Bose–Bose mixture on the stacked triangular lattice at filling 1/2 + 1/2

Each site of the infinite stacked triangular lattice (triangular layers directly above one another) holds any number of bosons a and b, with n = n_a + n_b. A site has 6 in-plane bonds and 2 interlayer bonds.
H = −Σ_in-plane K_ij − ¼ Σ_interlayer K_ij + Σ u_i, with K_ij = a_i†a_j + b_i†b_j + h.c. and u = 3n_a(n_a − 1) + 6n_b(n_b − 1) − (3/2)n_a n_b.
Bound e, the lowest energy per site at mean density ⟨n_a⟩ = 1/2 and ⟨n_b⟩ = 1/2.

Bounds and percentage ranges are rounded outwards (lower ends down, upper ends up), and the tail's coefficients down. Gaps and other percentages come from the printed numbers.

Anderson's bound writes H as a sum of overlapping cluster Hamiltonians h, each at least its lowest level. A chemical potential handles the density: replacing u by v = u + 5n_a + 3n_b shifts e by 4. Each h conserves N = Σ n, so small N can be diagonalized (levels at or near the minimum are rounded down, to certified floors). For the tail of large N, h is bounded by a sum of one-site floors, since ±K_ij ≤ n_i + n_j, and minimizing over the composition gives u ≥ (93/56)n² − 3n_a − 6n_b. Of the coefficients of n_a and n_b, the lower is used for n.
An in-plane bond has h = −K₁₂ + (2/13)(v₁ + v₂). On |a, b⟩, |ab, 0⟩ (symmetrized) it is [16/13, −2; −2, 1]. For N = 0…5 the lowest levels, with their (N_a, N_b), are 0, −0.538 (0, 1), −0.888 (1, 1), −0.826 (2, 1), −0.875 (2, 2), −0.488 (3, 2), and none is below 0.265 from there to N = 10. For whole n the floor is (93/364)n² − (19/13)n ≥ n − 5.9204 on each end, so h ≥ N − 11.8408, which is at least −0.8408 from N = 11 on.
An interlayer bond has 1/4 times the h of an in-plane bond.
So e ≥ −4 + 3 × (−0.888) − 0.222 ≥ −6.886.

Trial states bound e from above. The best Gutzwiller product of one-site states that was found has probabilities P(0), P(1), … ≈ 0.319, 0.418, 0.212, 0.045, 0.005, 0.001, <0.001, … with |⟨a⟩| = 0.69 and |⟨b⟩| = 0.67. From its unrounded amplitudes, on-site energy 0.485 and hopping −5.9817 give e ≤ −5.496. Products of clusters of 2 sites, holding 1/6 of the in-plane bonds, give −5.504.

In the table, a cluster's bonds first have equal weights within a class, each with its share of its ends. Then each u, n_a, n_b and bond gets its own weight. The chemical potential is optimized for every entry. Sectors up to the listed N (lower for a row's smaller clusters) are certified one by one, on symmetric states, which hold the lowest level by Perron–Frobenius. Gaps from the reweighted bounds to −5.504 are relative to T = 5.98, the size of the hopping energy in the cluster product.
clusters | sites | N ≤ | states in the largest sector | e ≥ (equal) | e ≥ (reweighted) | gap | seconds
bonds | 2, 2 | 18 | 50 | −6.886 | −6.886 | 23% | 2
pairs of adjacent bonds of one class | 3, 3 | 17 | 1250 | −6.231 | −6.228 | 12% | 8
triangles + interlayer bonds | 3, 2 | 17 | 425 | −6.258 | −6.225 | 12% | 3

Once averaged over the lattice's symmetries, a state has the same ⟨n⟩, ⟨u⟩ and ⟨K⟩ throughout each class, and reweighting exploits that. The optimum of the equally weighted triangles + interlayer bonds has these uncertified averages:
part | averages | its best share of the class's u or K
α: 3 sites of degree 2 | ⟨n⟩ = 1.01, ⟨u⟩ = 0.08 | 1.00
3 in-plane bonds α–α | ⟨K⟩ = 1.95 | 1.00
β: 2 sites of degree 1 | ⟨n⟩ = 1.00, ⟨u⟩ = −0.40 | <0.01
1 interlayer bond β–β | ⟨K⟩ = 2.00 | 1.00
After reweighting, ⟨u⟩ = −0.38 to 0.05 on sites, ⟨K⟩ = 1.92 on in-plane bonds and ⟨K⟩ = 2.00 on interlayer bonds. Leaving the weights of n or of u unoptimized gives −6.240 or −6.258. With all weights free, also making equivalent sites agree on every P(n) up to n = 4 gives −6.224. Thus −6.224 ≤ e ≤ −5.504, and the Gutzwiller bound is too high by 0.13% to 13% of T.

With the hopping scaled by s, using reweighted triangles + interlayer bonds:
s | e ≥ | Gutzwiller e ≤
1/4 | −1.730 | −1.399
1/2 | −3.157 | −2.635
3/4 | −4.671 | −4.027
5/4 | −7.801 | −7.010
3/2 | −9.391 | −8.551
2 | −12.592 | −11.681
As e is concave in s, the true hopping energy at s = 1 is at least (−12.592 + 5.504)/1 = −7.088 and at most (−5.504 + 1.73)/0.75 = −5.032.